Vibrational levels v = 0 to 8 of ⁷⁵As₂

The ¹Σ⁺ state of ⁷⁵As₂, not rotating, is modelled in cm⁻¹ on the whole line by

H = −1.013 d²/dx² + V, V = 45030y² + 300y³ − 300y⁴ − 700y⁵ + 900y⁶, y = 1 − e⁻ˣ < 1.

Here x = 1.5(r − 2.133) for a bond length r in Å, and the reduced mass 37.461 u gives the kinetic coefficient K = 1.013. V was fitted to CCSD(T)/def2-TZVPP energies from 1.90 to 2.40 Å (rms error 0.4 cm⁻¹ about its unrounded minimum) and made to keep a single well outside that range; the rounded numbers define H.

Enclose the eigenvalues E₀ < … < E₈. Could a single Morse curve have these 9 levels? All claims are about this model, not about experiment.

Bounds, including derived ones and any figure marked "at least", are rounded outwards (lower ones down, upper ones up). Unless stated otherwise, widths and differences come from the printed numbers.

A lower bound on E₈ from a trial function needs one on E₉ first. The Morse curve M = 45000(y + 0.0003)² − 3 lies under V, since V − M ≈ 2.996 − 27y + 30y² + 300y³ − 300y⁴ − 700y⁵ + 900y⁶ is never negative for y ≤ 1 (Sturm's theorem). Its levels, 427.141(v + ½) − 1.013(v + ½)² − 3, are lower bounds by the min–max principle: E₀ ≥ 210.3, E₁ ≥ 635.4, E₂ ≥ 1058.5, E₃ ≥ 1479.5, E₄ ≥ 1898.6, E₅ ≥ 2315.6, E₆ ≥ 2730.6, E₇ ≥ 3143.5, E₈ ≥ 3554.5 and E₉ ≥ 3963.4.

As trial functions take φ_v = exp(−(210.33 − v)x − 210.8e⁻ˣ) L_v^(420.66 − 2v)(421.6e⁻ˣ), with L a Laguerre polynomial. They are the eigenfunctions of a Morse curve close to 45014(y + 0.000142)², and their mean energies ε and variances σ² are rational. Kato's inequalities, ε − σ²/(β − ε) ≤ E_v ≤ ε + σ²/(ε − α) for E_(v−1) ≤ α < ε < β ≤ E_(v+1), pass each level's best bound so far to its neighbour. Going down, the first step is 3557.659111 − 1.0543/(3963.4 − 3557.659111) for E₈. Going up from E₀ ≤ 213.32183, the first step is 638.451068 + 0.65131/425.129238 for E₁.

v | ε | σ² | lower | upper
0 | 213.321821 | 0.2801 | 213.32116 | 213.32183
1 | 638.451068 | 0.65131 | 638.44952 | 638.45260
2 | 1061.554824 | 0.73532 | 1061.55307 | 1061.55657
3 | 1482.633400 | 0.66411 | 1482.63181 | 1482.63498
4 | 1901.687101 | 0.54571 | 1901.68579 | 1901.68841
5 | 2318.716228 | 0.46665 | 2318.71510 | 2318.71735
6 | 2733.721078 | 0.49417 | 2733.71988 | 2733.72227
7 | 3146.701943 | 0.67838 | 3146.70029 | 3146.70359
8 | 3557.659111 | 1.0543 | 3557.65651 | 3557.66168

Lehmann's method uses all functions at once: if (H − λ)(H − 3963.4) is negative on a j-dimensional space, at least j levels lie between λ and 3963.4, and as at most 9 lie below that, E_(9−j) > λ. Take exp(−(202.33 + k)x − 210.8e⁻ˣ) for k = 0, …, N − 1, which span φ₀ to φ₈ at N = 9. With Ritz values from above, the widths for some of the levels, in parts per million of the fundamental (425.1 cm⁻¹), are as follows. The first row is the table above, and the others are taken before rounding. Only the first row's time includes optimizing the exponents.

functions | E₀ | E₁ | E₄ | E₆ | E₇ | E₈ | time
one each | 1.6 | 7.2 | 6.2 | 5.6 | 7.8 | 12 | 900 ms
N = 9 | <0.001 | <0.001 | 0.0036 | 0.62 | 1.3 | 4.5 | 9 ms
N = 13 | <0.001 | <0.001 | <0.001 | <0.001 | <0.001 | 0.027 | 10 ms
N = 17 | <0.001 | <0.001 | <0.001 | <0.001 | <0.001 | <0.001 | 20 ms

For v = 2, 3, 4 and 5, ε is provably below E_v (by up to 0.00014), so the mean alone would have been a false upper bound. The best of these enclosures for ⁷⁵As₂, rounded outwards, are:

v | E_v | E_v − 2E_(v−1) + E_(v−2)
0 | [213.32117, 213.32118] | –
1 | [638.45084, 638.45085] | –
2 | [1061.55485, 1061.55486] | [−2.02568, −2.02564]
3 | [1482.63354, 1482.63355] | [−2.02534, −2.02530]
4 | [1901.68724, 1901.68725] | [−2.02501, −2.02497]
5 | [2318.71627, 2318.71628] | [−2.02469, −2.02465]
6 | [2733.72096, 2733.72097] | [−2.02436, −2.02432]
7 | [3146.70160, 3146.70161] | [−2.02407, −2.02403]
8 | [3557.65851, 3557.65852] | [−2.02375, −2.02371]

A Morse spectrum has equal second differences, so these levels are not one. Extrapolating it from the lowest three gives 28E₂ − 48E₁ + 21E₀ for v = 8. That lies in [3557.63957, 3557.64054], and is too low by at least 0.017 cm⁻¹.

Gaps and ratios use the printed bounds unless stated. Intermediate decimals and uncertified values are each rounded from full precision.